Two qubits with XY exchange, and two modes with transverse coupling

With Pauli matrices X, Y, Z and untruncated oscillators a and b, in units of a's quantum,
H = 1.5Z₁ + 3Z₂ − 0.5(X₁X₂ + Y₁Y₂) + a†a + 0.5b†b + 0.3X₂(a + a†) + (0.5X₁ + 0.25X₂)(b + b†).
Bound the ground energy E from below, by sums of squares and by constraints on the ground state's moments.

Bounds are rounded outwards (lower ones down, upper ones up). Gaps and percentages come from the printed numbers, unless stated otherwise.

H is real and commutes with Z₁Z₂(−1)^(a†a + b†b). A Ritz state with up to 10 quanta gives E ≤ −4.63710842, which is S ≈ 0.137 below the uncoupled level at −4.500. Dropping the squares A†A with A = 0.3X₂ + a and 0.5A†A with A = X₁ + 0.5X₂ + b leaves −0.715 + 1.5Z₁ + 3Z₂ − X₁X₂ − 0.5Y₁Y₂, so E ≥ −5.2427, a gap of 4.4 S.

Any other squares A†A may be dropped too, if what remains acts on the qubits alone. Letting A combine a, a†, b, b† and qubit operators of the same symmetry gives −4.6492, closing 98% of that gap. Further terms in A, the best pair first, with the runners-up in brackets:
Z₁b and Z₁b†: −4.6397, 99.6% closed (in their place, the pair with Z₁Z₂b would reach about −4.6397 and that with X₁X₂b −4.6411).

Pruned and rounded, such a certificate is H = R + Σ Qᵢⱼvᵢ†vⱼ, with Q positive semidefinite and given by its lower triangle:
v = (X₁, iY₁, X₂, iY₂, a, a†, b, b†),
Q = [0.861; −0.75, 0.67; −0.25, 0.247, 1.539; 0.26, −0.25, −1.5, 1.468; 0.007, 0.006, 0.173, −0.125, 0.987; −0.007, 0.006, 0.127, −0.125, 0, 0.013; 0.298, −0.196, 0.142, −0.111, −0.018, 0.006, 0.394; 0.202, −0.196, 0.108, −0.111, −0.006, 0.018, 0, 0.106].
Expanding reproduces H's terms with oscillators, for example:
X₂a: 0.173 + 0.127 = 0.3
X₁b: 0.298 + 0.202 = 0.5
X₂b: 0.142 + 0.108 = 0.25
a†a: 0.987 + 0.013 = 1
b†b: 0.394 + 0.106 = 0.5
X₁a: 0.007 − 0.007 = 0
iY₁a: −0.006 + 0.006 = 0
iY₂a: 0.125 − 0.125 = 0
iY₁b: 0.196 − 0.196 = 0
iY₂b: 0.111 − 0.111 = 0
What remains is R = −4.657, so E ≥ −4.657. This short version closes 97% of the first gap.

Allowing every A that is linear in the oscillators is the same as minimizing ⟨H⟩ over moments of degree 2 with all ⟨A†A⟩ ≥ 0, and gives −4.63762. An eigenstate also has ⟨[H, O]⟩ = 0, which that optimum violates. Of the most violated cases, these four gain most, with shares from unrounded bounds:
[H, X₁X₂b²] = −0.5X₁b − X₂b − X₁X₂b² + 6iX₁Y₂b² + 3iY₁X₂b² has the mean 0.095. Imposed alone, it closes 32% of what is left.
[H, X₁Z₂b] = −0.5Z₂ − 0.25iX₁Y₂ + iY₂b − 0.5X₁Z₂b + 3iY₁Z₂b − 0.6i(X₁Y₂ab + X₁Y₂a†b) − 0.5i(X₁Y₂b² + X₁Y₂b†b) has the mean −0.013. Imposed alone, it closes 13% of what is left.
[H, Z₁X₂b] = −0.25Z₁ − 0.5iY₁X₂ + iY₁b − 0.5Z₁X₂b + 6iZ₁Y₂b − i(Y₁X₂b² + Y₁X₂b†b) has the mean −0.018. Imposed alone, it closes 10% of what is left.
[H, X₂b] = −0.25 − 0.5X₁X₂ − 0.5X₂b + 6iY₂b + iY₁Z₂b has the mean −0.012. Imposed alone, it closes 6.6% of what is left.
A ground state has ⟨O†[H, O]⟩ ≥ 0 as well, since O cannot lower its energy. The cases that limit the fourth moments are
O = a²: ⟨0.6X₂a†²a + 2a†²a²⟩ ≤ 0.
O = ab: ⟨0.5X₁a†b†a + 0.25X₂a†b†a + 0.3X₂a†b†b + 1.5a†b†ab⟩ ≤ 0.
O = b²: ⟨X₁b†²b + 0.5X₂b†²b + b†²b²⟩ ≤ 0.

In the table O runs over the products whose commutator fits the degree, and ⟨Oᵢ†[H, Oⱼ]⟩ is a positive matrix.
constraints | moments | lower bound | gap/S | time
degree 2: squares | 65 | −4.63762 | 0.0037 | 20 ms
and [H, O] | 65 | −4.637152 | 3.2e-4 | 30 ms
and O†[H, O] | 65 | −4.637147 | 2.8e-4 | 50 ms
degree 4: squares alone | 291 | −4.63762 | 0.0037 | 0.3 s
and O†[H, O] for O = a², ab, b² | 291 | −4.637137 | 2.1e-4 | 0.2 s
and [H, O] | 291 | −4.6371123 | 2.8e-5 | 0.3 s
and O†[H, O] | 291 | −4.63710844 | 1.5e-7 | 1 s
Squares of degree 4 alone gain nothing, as their quartic terms cannot cancel. The solver's residuals are bounded with the ground state's ‖aᵏψ‖ ≤ 0.3ᵏ and ‖bᵏψ‖ ≤ 1.5ᵏ, which follow from taking those powers for O. Maximizing ⟨H⟩ under the last row's constraints gives E ≤ −4.6371084 with no trial state.

With ⟨H⟩ held below the Ritz bound, the sixth row encloses these moments of the equal mixture of ground states:
moment | first row's optimum (uncertified) | proved
⟨Z₁⟩ | −0.914 | [−0.9170, −0.9168]
⟨Z₂⟩ | −0.981 | [−0.9808, −0.9807]
⟨X₁X₂⟩ | 0.065 | [0.0626, 0.0627]
⟨Y₁Y₂⟩ | 0.008 | [0.0080, 0.0081]
⟨X₂a⟩ | −0.051 | [−0.0513, −0.0512]
⟨X₁b⟩ | −0.276 | [−0.2683, −0.2680]
⟨X₂b⟩ | −0.121 | [−0.1204, −0.1203]
⟨a²⟩ | 0.015 | [0.0153, 0.0154]
⟨a†a⟩ | 0.004 | [0.0041, 0.0042]